Raising a lower bound with cutting planes, one fixed square at a time: 2 electrons in 4 orbitals of the molecule NC(O)=S

The molecule CH₃NOS (SMILES NC(O)=S). Bond lengths in Å: N–C 1.34; C–S 1.64. We keep 2 electrons in 4 localized RHF/6-31G orbitals, and freeze the other 38. Filled in the mean field: 1 = π(N–C). Empty: 2 = π*(N–C–S), 3 = outer p(N), 4 = outer σ(N–C). Outer orbitals lie beyond the valence shells.

Let a_p and b_p remove an up and a down electron from orbital p, and E_pq = a_p†a_q + b_p†b_q. Then H = Σ h_pq E_pq + ½ Σ (pq|rs) (E_pq E_rs − δ_qr E_ps) is defined by these rounded integrals, with h_pq = h_qp and (pq|rs) = (qp|rs) = (rs|pq). Any others are set to zero. That can drop small repulsion integrals, apart from their mean field, which we add to h. With that and the rounding, this H is only a model of the active space. Energies are in millihartree.
h11 = −1101, h22 = −508, h33 = −25, h44 = 299, h12 = −99, h13 = 129, h23 = 27
(11|11) = 589, (11|22) = 378, (11|33) = 526, (11|44) = 459, (22|22) = 478, (22|33) = 325, (22|44) = 336, (33|33) = 507, (33|44) = 423, (44|44) = 421
(12|12) = 74, (13|13) = 107, (14|14) = 46, (23|23) = 35, (24|24) = 5, (34|34) = 67
(11|12) = 99, (11|13) = −129, (11|23) = −78, (22|12) = −44, (22|13) = −59, (22|23) = 4, (33|12) = 98, (33|13) = −109, (33|23) = −73, (44|12) = 47, (44|13) = −45, (44|23) = −35
(12|13) = −48, (12|23) = −42, (13|23) = 50, (14|24) = 4, (14|34) = 45

E₀ is the lowest energy of this finite-basis H for N↑ = 1 up and N↓ = 1 down electrons. Write u_p = a_p†a_p and d_p = b_p†b_p for the occupations. ⟨H⟩ is linear in the moments, the expectation values of normal-ordered products, which make up the reduced density matrices (RDMs). As H is real, we can take the state to be real, so that a product and its adjoint have the same moment. We also average every state over exchanging up and down, so that ⟨d1⟩ = ⟨u1⟩ and so on. Minimizing ⟨H⟩ over all values of the moments that meet a chosen set of necessary conditions is a semidefinite program, and gives a lower bound (the variational 2-RDM method, or bootstrap).

The N-representability conditions that we impose are:
- Sum rules: ⟨(N↑ − 1)X⟩ = ⟨(N↓ − 1)X⟩ = 0, where X is 1, a_p†a_q or b_p†b_q.
- Box bounds: a product of occupations has a moment between 0 and 1, and any other moment is within ±0.5.
- ⟨A†A⟩ ≥ 0 for each single operator A that is a product of one or two creators or annihilators.
- The square O†O has ⟨O†O⟩ ≥ 0 for every real combination O of the operators in a chosen basis, so that their moment matrix ⟨A†B⟩ is positive semidefinite. It has a block for each way of changing N↑ and N↓, up to exchanging them: a†a (with b†b and 1), a†b, aa, ba, a†a†, a†b†, a and a†. Complete blocks give the P (pair), Q (hole pair) and G (particle–hole) conditions. With only two electrons, P alone would already be exact.

This H is small enough to diagonalize, so we do that first. To make a trial state, we take the main kets of the exact lowest state, and optimize and round their amplitudes. This trial state, which we don't normalize, gives an upper bound. In its kets, pq creates the singlet pair a_p†b_q† + a_q†b_p†, and pp creates a_p†b_p†.
ψ = 200|11⟩ − 15|22⟩ − 9|33⟩ + 7|23⟩ − 4|12⟩ − 3|44⟩
Its energy is U ≈ −1627.396, and its correlation energy, counted from its first ket, is 14.4. The orbitals hold 1.98, 0.01, 0.01 and 0.00 electrons. By the gap we mean U minus the lower bound, and by a gain or loss a rise or fall of the lower bound. We also solve with complete blocks beforehand, and use that bound and E₀ to judge our progress and decide when to stop.

We start with the operators that act only within orbitals {1, 3} or {2, 4}:
Complete blocks: a, a†
Block a†a: 1, u1, a1†a3, u2, a2†a4, a3†a1, u3, a4†a2, u4, d1, b1†b3, d2, b2†b4, b3†b1, d3, b4†b2, d4
Block a†b: a1†b1, a1†b3, a2†b2, a2†b4, a3†b1, a3†b3, a4†b2, a4†b4
Block aa: a3a1, a4a2
Block ba: b1a1, b3a1, b2a2, b4a2, b1a3, b3a3, b2a4, b4a4
Block a†a†: a1†a3†, a2†a4†
Block a†b†: a1†b1†, a1†b3†, a2†b2†, a2†b4†, a3†b1†, a3†b3†, a4†b2†, a4†b4†
The bound is then −2680.

Instead of enlarging the basis, we now add cutting planes: single conditions ⟨O†O⟩ ≥ 0, in which O has up to 4 terms with fixed coefficients. The most violated cut on a few operators is the lowest eigenvector of their moment matrix at the minimizer. We also try 1 − θ times that matrix plus θ times the trial state's, which favours an O that nearly annihilates ψ. The eigenvectors are scaled and rounded to integers.

If the square averages to −v at the minimizer and to s in ψ, then moving the minimizer a fraction v/(v + s) of the way to ψ satisfies the cut. So its gain has the ceiling gap × v/(v + s). At each step we search all the operators, in the basis or not, for small sets that give a violated cut, and shortlist up to ten by cheap estimates that use ψ. We make their cuts for θ = 0, 0.5, 0.8 and 0.95, and discard any that the minimizer satisfies. We try the rest by solving again, and keep the best. Those that we show or work through are picked afterwards: the winner, and a random sample that favours cuts from the same set. Choices are made before rounding, and ties or very near ties are broken arbitrarily. Gains, losses and computed bounds follow from the rounded gaps, so a very small gain or loss shows as zero. Moments, matrix entries, weights and other diagnostics are each rounded from unrounded values, so they can disagree in the last digits, or show as zero when small. Numbers are computed in floating point unless they are called proved. Proved bounds are rounded outwards, and the windows between them come from the printed numbers, as do percentages. By the minimizer we mean the optimal moments, taken near their analytic centre if they aren't unique.

The dual solution is a certificate: it writes ⟨H⟩ as the bound plus nonnegative terms, such as weighted squares. A term's slack is its value in ψ, so the slacks add up to the gap and show where the bound, or ψ, falls short. In a tight certificate, an operator's square can therefore have a large weight only if the operator nearly annihilates ψ. A certificate's split into squares isn't unique, so squares that we quote in different places can come from different splits.

Step 1. The gap is 1053. We try 9 cuts, and show 4.
Slack in each block or other part of the certificate, leaving out any that rounds to zero: box bounds 1048, a†a 2, a†b 2, a 1.
The minimizer has ⟨d2a1†a2⟩ = 0.5 (0.00 in ψ; coefficient −176 in ⟨H⟩, counting every term with this moment). For A = a1†b2 and B = a2†b2,
⟨A†A⟩ = ⟨u2⟩ − ⟨u1d2⟩ = 0.00
⟨A†B⟩ = −⟨d2a1†a2⟩ = −0.5, ⟨B†B⟩ = ⟨u2⟩ − ⟨u2d2⟩ = 0
In ψ, these entries are 0.01; 0.00, 0.00.
θ | O | ⟨O†O⟩ | in ψ | ceiling | gain
0 | A + B | −1.0 | 0.01 | 1043 | 282
0 | a1†b1 − a1†b2 − a2†b2 + a2†b3 | −4.1 | 0.01 | 1050 | 399
0.8 | a1†b2 + a2†b2 − a3†b2 − a3†b3 | −4.0 | <0.01 | 1053 | 307
0 | b2a1 − b2a2 | −1.0 | <0.01 | 1053 | 282
We keep the square of a1†b1 − a1†b2 − a2†b2 + a2†b3. Since a2†b3 takes an electron from the nearly empty outer p(N), it nearly annihilates ψ, and its square averages to only 0.0020 there.

Step 2. The gap is 654. We try 9 cuts, and show 7.
Slack by part: box bounds 649, a†a 2, a†b 2, cuts 1.
Terms with most slack, taking at most one from each block: 204(0.5 + ⟨d3a1†a2⟩) has 102; 200(0.5 + ⟨a1†b2†b3a3⟩) has 100.
The minimizer has ⟨d3a1†a2⟩ = −0.5 (0.00 in ψ; coefficient 392 in ⟨H⟩) and ⟨a1†b3†b2a3⟩ = −0.5 (0.00 in ψ; coefficient 200 in ⟨H⟩). For A = b3a1, B = b3a2 and C = b2a3,
⟨A†A⟩ = ⟨u1d3⟩ = 0.00
⟨A†B⟩ = ⟨d3a1†a2⟩ = −0.5, ⟨B†B⟩ = ⟨u2d3⟩ = 0
⟨A†C⟩ = ⟨a1†b3†b2a3⟩ = −0.5, ⟨B†C⟩ = ⟨a2†b3†b2a3⟩ = 0, ⟨C†C⟩ = ⟨u2d3⟩ = 0
In ψ, these entries are 0; 0, 0.00; 0, 0.00, 0.00.
θ | O | ⟨O†O⟩ | in ψ | ceiling | gain
0 | A + B + C | −2.0 | <0.01 | 654 | 200
0.95 | 2A + B + C | −4.0 | <0.01 | 654 | 200
0.8 | a1†b2 + a1†b3 + a2†b2 − a3†b2 | −4.0 | <0.01 | 654 | 120
0.8 | b3a1 + b2a2 + b3a2 + b2a3 | −4.0 | <0.01 | 654 | 100
0.95 | b3a1 + b3a2 + b1a3 + b2a3 | −4.0 | <0.01 | 654 | 200
0 | b4a1 + b2a4 | −1.0 | 0 | 654 | 8
0.95 | b2a2 + b3a2 + b1a3 + b2a3 | −4.0 | <0.01 | 654 | 100
We keep the square of b3a1 + b3a2 + b2a3. Since b2a3 takes an electron from the nearly empty outer p(N), it nearly annihilates ψ, and its square averages to only 0.0012 there.

Step 3. The gap is 454. We try 7 cuts, and show 3.
Terms with most slack: 200(0.5 + ⟨a1†b2†b3a3⟩) has 100; 192(0.5 − ⟨a1†b1†b3a2⟩) has 89.
The minimizer has ⟨a1†b2†b3a3⟩ = −0.5 (0.00 in ψ; coefficient 200 in ⟨H⟩) and ⟨d2a1†a2⟩ = 0.5 (0.00 in ψ; coefficient −176 in ⟨H⟩). For A = b2a1, B = b1a2, C = b2a2 and D = b3a3,
⟨A†A⟩ = ⟨u1d2⟩ = 0
⟨A†B⟩ = ⟨a1†b2†b1a2⟩ = 0, ⟨B†B⟩ = ⟨u1d2⟩ = 0
⟨A†C⟩ = ⟨d2a1†a2⟩ = 0.5, ⟨B†C⟩ = ⟨d2a1†a2⟩ = 0.5, ⟨C†C⟩ = ⟨u2d2⟩ = 0.01
⟨A†D⟩ = ⟨a1†b2†b3a3⟩ = −0.5, ⟨B†D⟩ = ⟨a1†b2†b3a3⟩ = −0.5, ⟨C†D⟩ = ⟨a2†b2†b3a3⟩ = 0.00, ⟨D†D⟩ = ⟨u3d3⟩ = 0.00
In ψ, these entries are 0.00; 0.00, 0.00; 0.00, 0.00, 0.01; 0.00, 0.00, 0.00, 0.00.
θ | O | ⟨O†O⟩ | in ψ | ceiling | gain
0 | A + B − C + D | −4.0 | <0.01 | 454 | 161
0.5 | b2a1 − b2a2 + b3a3 | −2.0 | <0.01 | 454 | 161
0.8 | b4a1 + b2a4 | −1.0 | 0 | 454 | 8
We keep the square of b2a1 + b1a2 − b2a2 + b3a3.

Step 4. The gap is 293.4. We try 9 cuts, and show 4.
The minimizer has ⟨d4a2†a3⟩ = −0.5 (0.00 in ψ; coefficient −140 in ⟨H⟩). For A = b4a2 and B = b4a3,
⟨A†A⟩ = ⟨u2d4⟩ = 0
⟨A†B⟩ = ⟨d4a2†a3⟩ = −0.5, ⟨B†B⟩ = ⟨u3d4⟩ = 0
In ψ, these entries are 0; 0, 0.
θ | O | ⟨O†O⟩ | in ψ | ceiling | gain
0 | A + B | −1.0 | 0 | 293 | 76.0
0.8 | a3†a2 − b2†b3 + d4 | −2.0 | <0.01 | 293 | 20.0
0.8 | a2†b4 − a3†b4 | −1.0 | <0.01 | 293 | 76.0
0.8 | b2a4 + b3a4 | −1.0 | 0 | 293 | 76.0
We keep the square of b4a2 + b4a3.

Step 5. The gap is 217.4. We try 6 cuts, and show 5.
Terms with most slack: 192(0.5 − ⟨a1†b1†b3a2⟩) has 89; 116(0.5 + ⟨d2a2†a3⟩) has 58.
The minimizer has ⟨a1†b4†b2a4⟩ = −0.5 (0.00 in ψ; coefficient 16 in ⟨H⟩). For A = b4a1 and B = b2a4,
⟨A†A⟩ = ⟨u1d4⟩ = 0
⟨A†B⟩ = ⟨a1†b4†b2a4⟩ = −0.5, ⟨B†B⟩ = ⟨u2d4⟩ = 0
In ψ, these entries are 0; 0, 0.
θ | O | ⟨O†O⟩ | in ψ | ceiling | gain
0 | A + B | −1.0 | 0 | 217 | 8.0
0.8 | a1†b2 + a1†b3 − a2†b2 + a2†b3 | −4.0 | 0.01 | 217 | 27.9
0 | a2†b2 − a3†b2 | −1.0 | <0.01 | 217 | 57.7
0.8 | b2a2 + b3a2 | −1.0 | <0.01 | 217 | 57.7
0.8 | b2a2 + b2a3 | −1.0 | <0.01 | 217 | 57.7
We keep the square of a2†b2 − a3†b2.

Step 6. The gap is 159.7. We try 21 cuts, and show 8.
The minimizer has ⟨a1†b1†b3a2⟩ = 0.5 (0.03 in ψ; coefficient −192 in ⟨H⟩). For A = a1†b2 and B = a3†b1,
⟨A†A⟩ = ⟨u2⟩ − ⟨u1d2⟩ = 0.006
⟨A†B⟩ = −⟨a1†b1†b3a2⟩ = −0.5, ⟨B†B⟩ = ⟨u1⟩ − ⟨u1d3⟩ = 0.99
In ψ, these entries are 0.0068; −0.0346, 0.99.
θ | O | ⟨O†O⟩ | in ψ | ceiling | gain
0 | 2A + B | −1.0 | 0.88 | 85 | 47.0
0.5 | 3A + B | −2.0 | 0.84 | 112 | 61.8
0.8 | 6A + B | −4.8 | 0.82 | 136 | 70.4
0.95 | 13A + B | −11 | 1.2 | 144 | 31.3
0 | 2 a1†b3 + a2†b1 | −1.0 | 0.86 | 86 | 47.9
0.95 | 14 b3a2 − b1a1 | −13 | 0.3 | 156 | 89.2
0 | 2 b2a3 − b1a1 | −1.0 | 0.86 | 86 | 48.4
0.5 | 3 a1†b1† − a2†b3† | −1.9 | 0.88 | 109 | 60.9
We keep the square of 14 b3a2 − b1a1. To see why b3a2 and b1a1 go together, note that b3a2|23⟩ = b1a1|11⟩. These kets have amplitudes 7 and 200 in ψ, so they cancel in b3a2 − 0.035 b1a1. Its square averages to 0 in ψ, against 0.0012 for b3a2 alone.

Step 7. The gap is 70.5. We try 11 cuts, and show 4.
The minimizer has ⟨a1†b2†b3a3⟩ = −0.5 (0.00 in ψ; coefficient 200 in ⟨H⟩) and ⟨d1a2†a3⟩ = 0.5 (0.00 in ψ; coefficient −312 in ⟨H⟩). For A = b2a1, B = b3a1, C = b3a2 and D = b3a3,
⟨A†A⟩ = ⟨u1d2⟩ = 0
⟨A†B⟩ = ⟨d1a2†a3⟩ = 0.5, ⟨B†B⟩ = ⟨u1d3⟩ = 0.00
⟨A†C⟩ = ⟨a1†b2†b3a2⟩ = 0, ⟨B†C⟩ = ⟨d3a1†a2⟩ = 0.5, ⟨C†C⟩ = ⟨u2d3⟩ = 0
⟨A†D⟩ = ⟨a1†b2†b3a3⟩ = −0.5, ⟨B†D⟩ = ⟨d3a1†a3⟩ = 0.00, ⟨C†D⟩ = ⟨d3a2†a3⟩ = −0.5, ⟨D†D⟩ = ⟨u3d3⟩ = 0.00
In ψ, these entries are 0.00; 0, 0; 0.00, 0, 0.00; 0.00, 0, 0.00, 0.00.
θ | O | ⟨O†O⟩ | in ψ | ceiling | gain
0 | A − B + C + D | −4.0 | <0.01 | 71 | 20.0
0.8 | a1†a4 + b2†b4 | −1.0 | <0.01 | 71 | 8.0
0.5 | b2a1 + b1a2 + b3a3 + b4a4 | −4.0 | 0.01 | 70 | 15.7
0 | b2a1 + b3a3 + b4a4 | −2.0 | 0.01 | 70 | 15.6
We keep the square of b2a1 − b3a1 + b3a2 + b3a3.

Step 8. The gap is 50.5. We try 11 cuts, and show 4.
Slack by part: box bounds 46, a†a 1, cuts 4.
Terms with most slack: 16(0.5 + ⟨a1†b2†b4a4⟩) has 8; 16(0.5 − ⟨d4a1†a2⟩) has 8; 16(0.5 + ⟨a1†b4†b2a4⟩) has 8.
The minimizer has ⟨d4a1†a2⟩ = 0.5 (0.00 in ψ; coefficient 188 in ⟨H⟩) and ⟨u4a2†a3⟩ = 0.5 (0.00 in ψ; coefficient −140 in ⟨H⟩). For A = a2†a3, B = u4 and C = b1†b2,
⟨A†A⟩ = ⟨u3⟩ − ⟨u2u3⟩ = 0.00
⟨A†B⟩ = ⟨u4a2†a3⟩ = 0.5, ⟨B†B⟩ = ⟨u4⟩ = 0.00
⟨A†C⟩ = ⟨a1†b3†b2a2⟩ = 0.00, ⟨B†C⟩ = ⟨d4a1†a2⟩ = 0.5, ⟨C†C⟩ = ⟨u2⟩ − ⟨u1u2⟩ = 0.01
In ψ, these entries are 0.00; 0, 0.00; 0, 0, 0.01.
θ | O | ⟨O†O⟩ | in ψ | ceiling | gain
0 | A − B + C | −2.0 | 0.01 | 50 | 16.4
0.8 | 2B − A − C | −4.0 | 0.01 | 50 | 16.4
0.95 | a1†a4 + a2†a4 + b2†b4 | −2.0 | <0.01 | 51 | 16.0
0.5 | a2†a4 + b1†b4 + b2†b4 | −2.0 | <0.01 | 51 | 16.0
We keep the square of 2 u4 − a2†a3 − b1†b2.

Step 9. The gap is 34.1. We try 10 cuts, and show 4.
Slack by part: box bounds 29.5, a†a 1.0, cuts 3.3, a†b 0.2, ba 0.1.
The minimizer has ⟨u4a1†a2⟩ = 0.5 (0.00 in ψ; coefficient 172 in ⟨H⟩) and ⟨a1†b4†b2a4⟩ = −0.5 (0.00 in ψ; coefficient 16 in ⟨H⟩). For A = a1†a4, B = a2†a4, C = b1†b4 and D = b2†b4,
⟨A†A⟩ = ⟨u4⟩ − ⟨u1u4⟩ = 0.00
⟨A†B⟩ = −⟨u4a1†a2⟩ = −0.5, ⟨B†B⟩ = ⟨u4⟩ − ⟨u2u4⟩ = 0.00
⟨A†C⟩ = ⟨a1†b4†b1a4⟩ = 0, ⟨B†C⟩ = ⟨a1†b4†b2a4⟩ = −0.5, ⟨C†C⟩ = ⟨u4⟩ − ⟨u1u4⟩ = 0.00
⟨A†D⟩ = ⟨a1†b4†b2a4⟩ = −0.5, ⟨B†D⟩ = ⟨a2†b4†b2a4⟩ = 0, ⟨C†D⟩ = −⟨u4a1†a2⟩ = −0.5, ⟨D†D⟩ = ⟨u4⟩ − ⟨u2u4⟩ = 0.00
In ψ, these entries are 0.00; 0, 0.00; 0, 0, 0.00; 0, 0, 0, 0.00.
θ | O | ⟨O†O⟩ | in ψ | ceiling | gain
0 | A + B + C + D | −4.0 | <0.01 | 34 | 16.0
0.8 | a1†a2 − b1†b2 − d3 + d4 | −4.0 | 0.02 | 34 | 6.0
0.8 | a2†a4 + b1†b4 | −1.0 | <0.01 | 34 | 8.0
0 | b2a1 + b4a4 | −1.0 | <0.01 | 34 | 8.0
We keep the square of a1†a4 + a2†a4 + b1†b4 + b2†b4.

Step 10. The gap is 18.11. We try 6 cuts, and show 4.
Slack by part: box bounds 13.5, a†a 1.0, cuts 3.3, a†b 0.2, ba 0.1.
Terms with most slack: 16(0.5 + ⟨a1†b2†b4a4⟩) has 8.0; the square of b3a2 − 0.07 b1a1 with weight 1344 has 1.8.
The minimizer has ⟨a1†b2†b4a4⟩ = −0.5 (0.00 in ψ; coefficient 16 in ⟨H⟩). For A = b2a1 and B = b4a4,
⟨A†A⟩ = ⟨u1d2⟩ = 0
⟨A†B⟩ = ⟨a1†b2†b4a4⟩ = −0.5, ⟨B†B⟩ = ⟨u4d4⟩ = 0.00
In ψ, these entries are 0.00; 0.00, 0.00.
θ | O | ⟨O†O⟩ | in ψ | ceiling | gain
0 | A + B | −1.0 | <0.01 | 18.1 | 8.00
0 | a1†a4 + b4†b2 | −1.0 | 0.01 | 17.9 | 7.95
0.95 | a4†a2 + b1†b4 | −1.0 | 0.01 | 17.9 | 7.95
0 | b1a2 + b4a4 | −1.0 | <0.01 | 18.1 | 8.00
We keep the square of b2a1 + b4a4.

Step 11. The gap is 10.11. We try 10 cuts, and show 5.
Slack by part: box bounds 5.5, a†a 1.0, cuts 3.3, a†b 0.2, ba 0.1.
Terms with most slack: the square of b3a2 − 0.07 b1a1 with weight 1344 has 1.8; 3.0(0.5 + ⟨a1†b3†b2a3⟩) has 1.5.
The minimizer has ⟨a1†b3†b2a3⟩ = −0.5 (0.00 in ψ; coefficient 200 in ⟨H⟩). For A = a2†a3 and B = b1†b3,
⟨A†A⟩ = ⟨u3⟩ − ⟨u2u3⟩ = 0.00
⟨A†B⟩ = ⟨a1†b3†b2a3⟩ = −0.5, ⟨B†B⟩ = ⟨u3⟩ − ⟨u1u3⟩ = 0.00
In ψ, these entries are 0.003; 0, 0.003.
θ | O | ⟨O†O⟩ | in ψ | ceiling | gain
0 | A + B | −1.0 | 0.01 | 10.0 | 1.49
0 | a1†a2 + u3 − u4 | −2.0 | 0.01 | 10.1 | 1.99
0 | a1†a2 + u3 − u4 − b1†b2 | −4.0 | 0.02 | 10.1 | 3.98
0 | a1†a3 + b2†b3 | −1.0 | 0.01 | 10.0 | 1.49
0.8 | b3a1 + b2a3 | −1.0 | <0.01 | 10.1 | 1.50
We keep the square of a1†a2 + u3 − u4 − b1†b2.

Steps 12 to 15, showing only what we keep:
step | gap | θ | O | ⟨O†O⟩ | in ψ | ceiling | gain
12 | 6.13 | 0 | a1†a2 − a1†a3 − u3 + b1†b2 | −4.0 | 0.03 | 6.1 | 1.33
13 | 4.80 | 0 | 23 b3a2 − b1a1 | −0.64 | 0.038 | 4.5 | 2.21
14 | 2.586 | 0 | b2a1 − b1a3 | −1.0 | <0.01 | 2.59 | 0.167
15 | 2.419 | 0 | a2a1 − a3a2 | −0.0012 | 0 | 2.42 | 0.137

With 15 cuts, the bound is −1629.678 and the gap is 2.282. We stop here to keep the program small. These are the cuts' weights in the final certificate, and what each is now worth:
step | gain when added | weight now | loss if removed now
1 | 399 | 96 | 237.1
2 | 200 | 100 | 199.7
3 | 161 | 48 | 190.0
4 | 76.0 | 81 | 81.0
5 | 57.7 | 63 | 62.9
6 | 89.2 | 0.79 | 3.70
7 | 20.0 | 5.0 | 19.79
8 | 16.4 | 4.8 | 19.25
9 | 16.0 | 4.0 | 15.01
10 | 8.00 | 8.0 | 8.00
11 | 3.98 | 1.2 | 4.45
12 | 1.33 | 0.33 | 0.99
13 | 2.21 | 3.7 | 2.35
14 | 0.167 | 0.17 | 0.167
15 | 0.137 | 118 | 0.137
Putting the cuts' terms into the basis instead (15 more operators), so that the solver can choose the coefficients, leaves a gap of 0.065.

Completing every block, which gives all of P, Q and G, would leave a gap of 0.065. Adding the T1 and T2 conditions as well, ⟨O†O + OO†⟩ ≥ 0 for every cubic O, would leave 0.065.

The sum-of-squares certificate for the conditions that we chose, rounded to rational numbers and verified in exact arithmetic, proves E₀ ≥ −1629.678.

With the trial state, we have proved −1629.678 ≤ E₀ ≤ −1627.395, a window of 2.283, or 16% of ψ's correlation energy. Our earlier diagonalization gave E₀ ≈ −1627.461, so the lower bound is off by 2.217 and the upper by 0.066.